Spin conditions in density-matrix bounds: BeP⁺ at 4.1 Å, (6e, 8o)

The bond is stretched from 2.04 to 4.1 Å. H is the Coulomb Hamiltonian of 6 electrons in the 8 natural orbitals of a CASSCF/cc-pVDZ solution, averaged equally over ³A₂ and ¹A₂, with 6 inner orbitals (4 a₁, 1 b₁, 1 b₂) kept full. This finite model is defined by its integrals in double precision, and its lower bounds say nothing about the continuum.

Orbitals (C2v labels; main atomic weights; outer means beyond the valence shells):
1 (a₁): P 3sσ
2 (a₁): σ; Be 2s 58%, P 3p 41%
3 (b₁), 4 (b₂): P 3pπ
5 (a₁): σ*; P 3p 58%, Be 2s 41%
6 (a₁): outer P dδ
7 (b₁), 8 (b₂): outer P dπ

The determinant Φ with occupations |22110000⟩ and unpaired spins up lies at −354.8883 hartree. E is H's lowest triplet eigenvalue, in millihartree (mEh) from there, and −E will be called the correlation energy. How much does each way of imposing the spin tighten the lower bound, and can the bounds order the triplet and the singlet of this H?

Energy bounds are rounded outwards (lower ones down, upper ones up). The gaps and percentages that follow come from the printed numbers.

⟨H⟩ is linear in the one- and two-electron density matrices (the moments), so its minimum under conditions that every state obeys is a lower bound, here certified in interval arithmetic. The minimizing moments are called the optimum. With annihilators a, occupations n = a†a and their total N, ⟨B†B⟩ ≥ 0 for any linear combination B of monomials aa (D), a†a† (Q) or a†a (G). For aaa (T1) or a†aa (T2), the three-electron terms cancel in ⟨B†B + BB†⟩ ≥ 0. T2′ is ⟨B†B + CC†⟩ ≥ 0, where C is of type a†aa and B adds single annihilators to it.

Full CI (384 ³A₂ functions) gives a state Ψ with the leading weights |22110000⟩ 0.470, |21111000⟩ 0.285, |20112000⟩ 0.215, |12110100⟩ 0.0045, |12011010⟩ 0.0028, |12101001⟩ 0.0028 and occupations 1.968, 1.261, 0.998, 0.998, 0.740, 0.012, 0.011, 0.011. With such a weight, Φ may lie well above the Hartree–Fock determinant, which would make relative gaps look smaller. Ψ proves E ≤ −137.583 and is numerically exact, so a lower bound's gap to that is its own slack. The lowest singlet (¹A₂, led by |22110000⟩ 0.699, |20112000⟩ 0.265) is at most −80.746, the lowest quintet (⁵A₂, led by |21111000⟩ 0.969, |11111100⟩ 0.0092) is at most −134.4 and the lowest septet (⁷B₂, led by |11111010⟩ 0.999, |11100111⟩ 0.00052) is at most 619.9.

With only ⟨X(N − 6)⟩ = 0, for X = 1 or a†a, every spin is admitted. ⟨X(S_z − 1)⟩ = 0 admits every S ≥ 1. ⟨S²⟩ = 2 on spin-averaged moments admits mixtures, such as 2/3 singlet and 1/3 quintet (2/3×0 + 1/3×6 = 2). Those trial states give 2/3×(−80.746) + 1/3×(−134.4) ≈ −98.6, which is above E, so this mixture does no harm. One can also fix ⟨S²⟩ together with any S_z of the triplet. In the top component, S_z = 1, which is Ψ's and has 4 ↑ and 2 ↓ electrons, ⟨S₋S₊⟩ = 2 − 1×2 = 0, so ⟨XS₊⟩ = 0 as well.

Lower bounds on E, with gaps over the correlation energy (– was not run):
imposed | moments | DQG | DQG+T1 | DQG+T1+T2′ | seconds | ⟨S²⟩ at DQG
no spin | 352 | −164.6 (20%) | −160.0 (16%) | −138.416 (0.61%) | 0.1/0.2/1.6 | 1.78
S², averaged | 352 | −164.6 (20%) | −159.7 (16%) | −138.410 (0.60%) | 0.1/0.2/1.4 | 2.00
S_z = 1 alone | 876 | −152.92 (11%) | −148.37 (7.8%) | – | 0.7/1.5 | 2.68
S², S_z = 0 | 876 | −160.9 (17%) | −156.06 (13%) | – | 0.8/1.5 | 2.00
S², S_z = 1, S₊ | 876 | −150.91 (9.7%) | −147.03 (6.9%) | −137.933 (0.25%) | 0.9/1.2/7.3 | 2.00

The top component closes 51% of the averaged DQG gap.

With S_z = 1 alone, the DQG optimum breaks ⟨XS₊⟩ = 0 for X = a†₃↓a₃↑.
term of XS₊ | Ψ | that optimum
a†₁↑a†₃↓a₃↑a₁↓ | 0.001 | −0.004
a†₂↑a†₃↓a₃↑a₂↓ | −0.077 | −0.021
n₃↓ − n₃↑n₃↓ | 0.077 | 0.206
a†₃↓a†₄↑a₄↓a₃↑ | 0.067 | 0.196
a†₃↓a†₅↑a₅↓a₃↑ | −0.068 | −0.005
a†₃↓a†₆↑a₆↓a₃↑ | 0.000 | −0.002
a†₃↓a†₇↑a₇↓a₃↑ | 0.000 | −0.002
a†₃↓a†₈↑a₈↓a₃↑ | 0.001 | −0.002
sum | 0.001 (0 before rounding) | 0.366

Even in the top component, the DQG optimum violates T1, for example on orbitals 3, 4 [P 3pπ] and 6 [outer P dδ]. For B = a₆↑a₄↑a₃↑ (braces are anticommutators), {B†, B} = n₃↑n₄↑n₆↑ + (1−n₃↑)(1−n₄↑)(1−n₆↑) = 1 − n₃↑ − n₄↑ − n₆↑ + n₃↑n₄↑ + n₃↑n₆↑ + n₄↑n₆↑ has the mean 0.002 in Ψ, but −0.004 in that optimum. Alone, this inequality gains next to nothing.

There too, the DQG optimum violates T2, for example on orbitals 1 [P 3sσ], 2 [σ] and 5 [σ*]. Take B₁ = a†₁↓a₂↓a₂↑ and B₂ = a†₁↓a₅↓a₂↑.
rounded mean of | Ψ | DQG
{B₁†, B₁} = (1−n₁↓)n₂↑n₂↓ + n₁↓(1−n₂↑)(1−n₂↓) = n₁↓ − n₁↓n₂↑ − n₁↓n₂↓ + n₂↑n₂↓ | 0.226 | 0.210
{B₂†, B₂} = (1−n₁↓)n₂↑n₅↓ + n₁↓(1−n₂↑)(1−n₅↓) | 0.087 | 0.074
{B₁†, B₂} = [(1−n₁↓)n₂↑ − n₁↓(1−n₂↑)]a†₂↓a₅↓ = −(n₁↓ − n₂↑)a†₂↓a₅↓ | −0.130 | −0.133
In the last column the cross term's size exceeds the Cauchy–Schwarz limit √(0.210×0.074) = 0.125. For B = B₁ + 2B₂, ⟨B†B + BB†⟩ = 0.210 + 4×0.074 − 4×0.133 = −0.026, against 0.054 in Ψ. Alone, this 2×2 block gives E ≥ −150.86, closing 0.4% of the gap.

With averaged moments, the DQG optimum violates T1, for example on orbitals 2 [σ], 3 [P 3pπ] and 5 [σ*]. Take B₁ = a₃↑a₂↓a₂↑ and B₂ = a₅↑a₃↓a₂↑.
rounded mean of | averaged Ψ | DQG
{B₁†, B₁} = n₂↑n₂↓n₃↑ + (1−n₂↑)(1−n₂↓)(1−n₃↑) = 1 − n₂↑ − n₂↓ − n₃↑ + n₂↑n₂↓ + n₂↑n₃↑ + n₂↓n₃↑ | 0.349 | 0.474
{B₂†, B₂} = n₂↑n₃↓n₅↑ + (1−n₂↑)(1−n₃↓)(1−n₅↑) | 0.147 | 0.003
{B₁†, B₂} = [n₂↑ + (1−n₂↑)]a†₂↓a†₃↑a₅↑a₃↓ = a†₂↓a†₃↑a₅↑a₃↓ | 0.206 | 0.137
In the last column the cross term's size exceeds the Cauchy–Schwarz limit √(0.474×0.003) = 0.038. For B = B₁ − 3B₂, ⟨B†B + BB†⟩ = 0.474 + 9×0.003 − 6×0.137 = −0.321, against 0.436 in the averaged Ψ.

The singlet is bounded with averaged moments and ⟨S²⟩ = 0. With the top component's bounds and the two trial energies, that encloses its height above the triplet.
conditions | singlet ≥ | at least | at most
DQG | −113.6 | −113.6 − (−137.583) = 23.983 | −80.746 − (−150.91) = 70.164
DQG+T1 | −109.4 | −109.4 − (−137.583) = 28.183 | −80.746 − (−147.03) = 66.284
DQG+T1+T2′ | −84.07 | −84.07 − (−137.583) = 53.513 | −80.746 − (−137.933) = 57.187
DQG proves that the triplet is the lower of the two in these orbitals, and the last rung pins the splitting to a width of 3.674, or 6.5% of the trial energies' difference.